⁵⁹Cu in the p3/2–f5/2–p1/2 shell model with a Gaussian force, spin 9/2

⁵⁹Cu is modelled as one proton and two neutrons outside an inert ⁵⁶Ni core, in the finite basis of the orbits 1p3/2, 0f5/2 and 1p1/2 at ε = 0, 0.8 and 1.1 MeV. They interact only through the force v exp(−r₁₂²/b²), for oscillator orbitals of length b, with v = −36, −24, −6 and 15 MeV in triplet-even, singlet-even, triplet-odd and singlet-odd states. Bound E, the lowest of the 15 levels with spin I = 9/2.

After allowing for any numerical error, bounds are rounded outwards (lower ones down, upper ones up). Gaps come from the printed numbers, and each set of other percentages is rounded to sum to 100%, counting any unlisted rest.

Diagonal elements of the interaction V, in MeV:
p3/2–p3/2, J = 0…3: −1.55, −1.09, −0.61, −2.10
p3/2–f5/2, J = 1…4: −2.56, −1.27, −0.86, −1.02 (T = 0) and −0.30, −0.35, −0.23, −0.78 (T = 1)
p3/2–p1/2, J = 1, 2: −2.24, −2.10 (T = 0) and −0.22, −1.01 (T = 1)
f5/2–f5/2, J = 0…5: −1.44, −0.94, −0.64, −0.80, −0.32, −1.99
f5/2–p1/2, J = 2, 3: −0.60, −1.70 (T = 0) and −0.69, −0.25 (T = 1)
p1/2–p1/2, J = 0, 1: −0.88, −1.56
Between J = 0 pairs in p3/2, f5/2, p1/2, V ≈ [−1.55, −0.44, −0.94; −0.44, −1.44, −0.35; −0.94, −0.35, −0.88].

Average over all determinants of protons (p3/2)¹, neutrons (p3/2)². Pair counts times means of the unrounded V, isospin 0 then 1, are 1.25·(−1.799) + 1.75·(−0.768) for p3/2–p3/2. With Σε = 0, this centroid, taken without regard to spin, is −3.59.

H is the sum over 3 pairs of V + (ε₁ + ε₂)/2, whose lowest eigenvalues, with their (J, T), are at least −3.079 (1, 0), −2.766 (1, 0), −2.149 (0, 1) and −2.125 (3, 0). So E ≥ 3·(−3.079) ≥ −9.24.

Minimizing ⟨H⟩ over two-body density matrices that obey necessary conditions gives a lower bound. Coupled to good angular momentum, the matrix has 63 entries, with ⟨I²⟩ = 99/4 (which fixes the spin only on average) and ⟨T²⟩ ≥ 3/4. D, Q and G require ⟨O†O⟩ ≥ 0 for O = aa, a†a† and a†a, and T1 and T2 require ⟨O†O + OO†⟩ ≥ 0 for a†a†a† and a†a†a, in blocks labelled by the rank and isospin of O. Where a row's optimum clearly violates a block not yet imposed, one is named.
conditions | blocks, largest size | E ≥ | gap | violated eigenvalue | time
D | 10, 5 | −5.14 | 46% | G(1, 0): −0.14 | 20 ms
DQ | 20, 5 | −5.14 | 46% | G(1, 0): −0.14 | 30 ms
DG | 22, 8 | −4.79 | 36% | T2(3/2, 1/2): −0.044 | 40 ms
DQG | 32, 8 | −4.79 | 36% | T2(3/2, 1/2): −0.044 | 50 ms
+T1 | 45, 22 | −4.79 | 36% | T2(3/2, 1/2): −0.044 | 0.1 s
+T2 | 60, 66 | −4.59 | 30% | – | 0.7 s
From above, diagonalization (23 states, 8 ms) gives −3.53. So −4.59 ≤ E ≤ −3.53 MeV, with the lower bound from the +T2 row, whose own certificate isn't printed. Gaps to that upper bound are shares of 3.49 MeV, the depth of V's lowest eigenvalue.

In the trial state, the DQG certificate's squares make up its gap of 1.26 MeV (D 53%, G 47%). Of its 12 G blocks, these matter most. Listed, from unrounded values, are the lowest eigenvalue at the DQ optimum, the MeV lost if the block is dropped, its squares' value in the trial state, and the main transitions in its leading square.
block | eigenvalue | loss | value | transitions
(0, 1) | −0.10 | 0.077 | 0.34 | 94% f5/2→f5/2, 4% p3/2→p3/2
(1, 0) | −0.14 | 0.021 | 0.20 | 52% p1/2→p1/2, 30% p1/2→p3/2, 10% p3/2→p3/2

The orbits' occupations (uncertified), and the number of pairs in the fullest J = 0 isotriplet:
optimum | p3/2 | f5/2 | p1/2 | pairs
DQ | 1.17 | 1.53 | 0.30 | 1.50
DQG | 1.50 | 1.24 | 0.26 | 0.58
+T1 | 1.50 | 1.24 | 0.26 | 0.58
+T2 | 1.74 | 1.05 | 0.22 | 0.60
diagonalization | 1.28 | 1.22 | 0.50 | 0

With ⟨H⟩ ≤ −3.53 added, the last rung proves that the lowest state has, on average, 0.37 to 2.56 nucleons in p3/2, 0.43 to 2.41 in f5/2 and 0.00 to 1.00 in p1/2. So p3/2 holds at least 0.44 fewer than the 3 of simple filling.